Temple's bound for H₆⁵⁺ as a piece of the body-centred cubic lattice

Nuclei 1–6, each of charge 1, are fixed at (0,1,0), (0,1,2), (1,0,1), (2,1,0), (3,0,1) and (3,2,1), in units of 4/√3. An electron in ℝ³, at distances r₁, …, r₆ from them, has H = −½Δ − 1/r₁ − … − 1/r₆ in atomic units. We enclose its ground energy E from a trial function's mean ⟨H⟩ and variance σ².

Bounds are rounded outwards (lower ones down, upper ones up), and gaps come from the printed numbers. Each basis's ⟨H⟩ and Eckart's numerator are rounded up, and ρ and Eckart's denominator down.

The point group C₂ makes the sites within {1,5}, {2,6} and {3,4} equivalent. The distances, which the sums use unrounded, are
site | to 1 | to 2 | to 3 | to 4 | to 5 | to 6 | others' charge/distance, summed | ⟨H⟩ in its 1s orbital
1 | 0 | 4.62 | 4 | 4.62 | 7.66 | 7.66 | 0.944 | −1.44
2 | 4.62 | 0 | 4 | 6.53 | 7.66 | 7.66 | 0.881 | −1.38
3 | 4 | 4 | 0 | 4 | 4.62 | 6.53 | 1.12 | −1.62

The ground state has no node, so the group leaves it unchanged, and all trial functions below are invariant too. If ρ is at most the next level of that symmetry, then ⟨(H−E)(H−ρ)⟩ ≥ 0, so E ≥ ⟨H⟩ − σ²/(ρ − ⟨H⟩) once ⟨H⟩ < ρ. Birman–Schwinger with N Sturmian shells on each of the 6 sites and a bounded tail certifies these floors under the first three such levels:
N | lowest | second | third | time
2 | −3.56 | −3.56 | −3.56 | 20 ms
4 | −2.05 | −2.01 | −2.01 | 20 ms
6 | −1.78 | −1.60 | −1.58 | 80 ms
8 | −1.73 | −1.49 | −1.46 | 0.5 s
10 | −1.714 | −1.454 | −1.421 | 3.3 s
So take ρ = −1.46.

As a first trial function u, add up
2e^(−0.3rᵢ²) + 2e^(−2rᵢ²) for i = 1,5;
e^(−0.3rᵢ²) + e^(−2rᵢ²) for i = 2,6;
e^(−0.06rᵢ²) + 10e^(−0.3rᵢ²) + 9e^(−2rᵢ²) for i = 3,4.
With T = −½Δ and V = T − H, normalized u has ⟨T⟩ = 0.351, ⟨V⟩ = 2.011, ‖Tu‖² = 0.547, 2⟨Tu,Vu⟩ = 2.318 and ⟨V²⟩ = 4.752. So ⟨H⟩ is in [−1.661, −1.660] and σ² = ‖Hu‖² − ⟨H⟩² ≈ 0.547 − 2.318 + 4.752 − 2.757, from unrounded integrals, is at most 0.226, which gives E ≥ −1.661 − 0.226/0.2 ≥ −2.80.

Now give each site Gaussians with exponents 0.015×2.5ʲ, j = 0–31 for s, 1–10 for p, 1–6 for d and 2–4 for f, and keep their combinations of that symmetry; the interval integrals take 7.9 s. Temple uses the Ritz vector, and Lehmann's bound is Temple's maximized over the basis, which grows in j or in angular momentum, whichever gives the smaller σ². The split is the percentage of σ² within 0.15 of a site, from 0.15 to 1.5, and beyond 1.5 (uncertified).
basis | size | ⟨H⟩ | σ² ≤ | split | Temple | Lehmann | its gap/(−E)
s, j≤3 | 12 | −1.615 | 0.220 | 34/51/15 | −3.04 | −2.87 | 74%
sp, j≤3 | 39 | −1.650 | 0.180 | 39/53/8 | −2.60 | −2.38 | 43%
sp, j≤6 | 75 | −1.700 | 0.170 | 86/13/1 | −2.41 | −2.16 | 27%
sp, j≤10 | 123 | −1.702 | 0.0377 | 95/2/3 | −1.86 | −1.84 | 8.1%
sp, j≤15 | 138 | −1.7021 | 0.00531 | 71/7/22 | −1.725 | −1.723 | 1.2%
sp, j≤20 | 153 | −1.70210 | 0.00201 | 23/19/58 | −1.7105 | −1.7092 | 0.42%
spd, j≤20 | 243 | −1.70300 | 0.000520 | 75/6/19 | −1.7052 | −1.7051 | 0.12%
spd, j≤25 | 258 | −1.703001 | 0.000173 | 25/17/58 | −1.70372 | −1.70364 | 0.038%
spdf, j≤25 | 321 | −1.703040 | 5.88×10⁻⁵ | 67/9/24 | −1.70329 | −1.70327 | 0.014%
spdf, j≤31 | 339 | −1.7030408 | 2.25×10⁻⁵ | 14/24/62 | −1.703134 | −1.703119 | 0.0046%
In the last row Temple's bound is 2.25×10⁻⁵/0.243 ≈ 9.3×10⁻⁵ under ⟨H⟩, and beats the Sturmian floor −1.714.

Raising the top exponent from 143 to 13970 divides σ² by 7.1 and lifts Temple's bound by 0.14, while the unrounded ⟨H⟩ moves by 1×10⁻⁵. A missing cusp costs variance in proportion to (charge × ψ)² at the site. The best ψ has |ψ| = 0.089 at {1,5}, |ψ| = 0.046 at {2,6} and |ψ| = 0.34 at {3,4}, which, counting every site, predicts shares of 6%, 2% and 92%; within 0.15 of the sites, the row sp, j≤10 has 6%, 2% and 92%. In the row sp, j≤6, Lehmann's vector cuts Temple's error, measured from −1.7030408, 1.5-fold although only 93% of it is the wanted state; 2% is the last row's second Ritz state, at −1.43.

Leaving out some of the 339 functions moves the two unrounded bounds as follows:
left out | ⟨H⟩ rises by | Lehmann falls by
j>10 | 9.5×10⁻⁶ | 0.12
exponents up to 0.0375 | 2.4×10⁻⁷ | 2.1×10⁻⁶
p | 0.0024 | 0.017
d | 0.00056 | 0.0031
f | 4.0×10⁻⁵ | 0.00037
those on {1,5} | 0.0041 | 0.0034
those on {2,6} | 0.0012 | 0.0015
those on {3,4} | 0.080 | 0.14

The second level's floor from N = 4, −2.01, is under E itself and can't serve as ρ. With ρ = −1.6 from N = 6, Temple's last gap would be 0.00022 in place of 9.3×10⁻⁵. Ignoring symmetry, ρ couldn't exceed the first excited level, about −1.584 (uncertified), which would widen the gap at least 2.0-fold. Lehmann's method can't use the third floor, −1.43, as the second Ritz value, −1.426, isn't clearly under it. By Eckart's inequality, at most (⟨H⟩ − E)/(ρ − E) ≤ 7.9×10⁻⁵/0.243 ≤ 0.00033 of the last Ritz vector's squared norm lies outside the true state. Altogether −1.703119 ≤ E ≤ −1.7030408.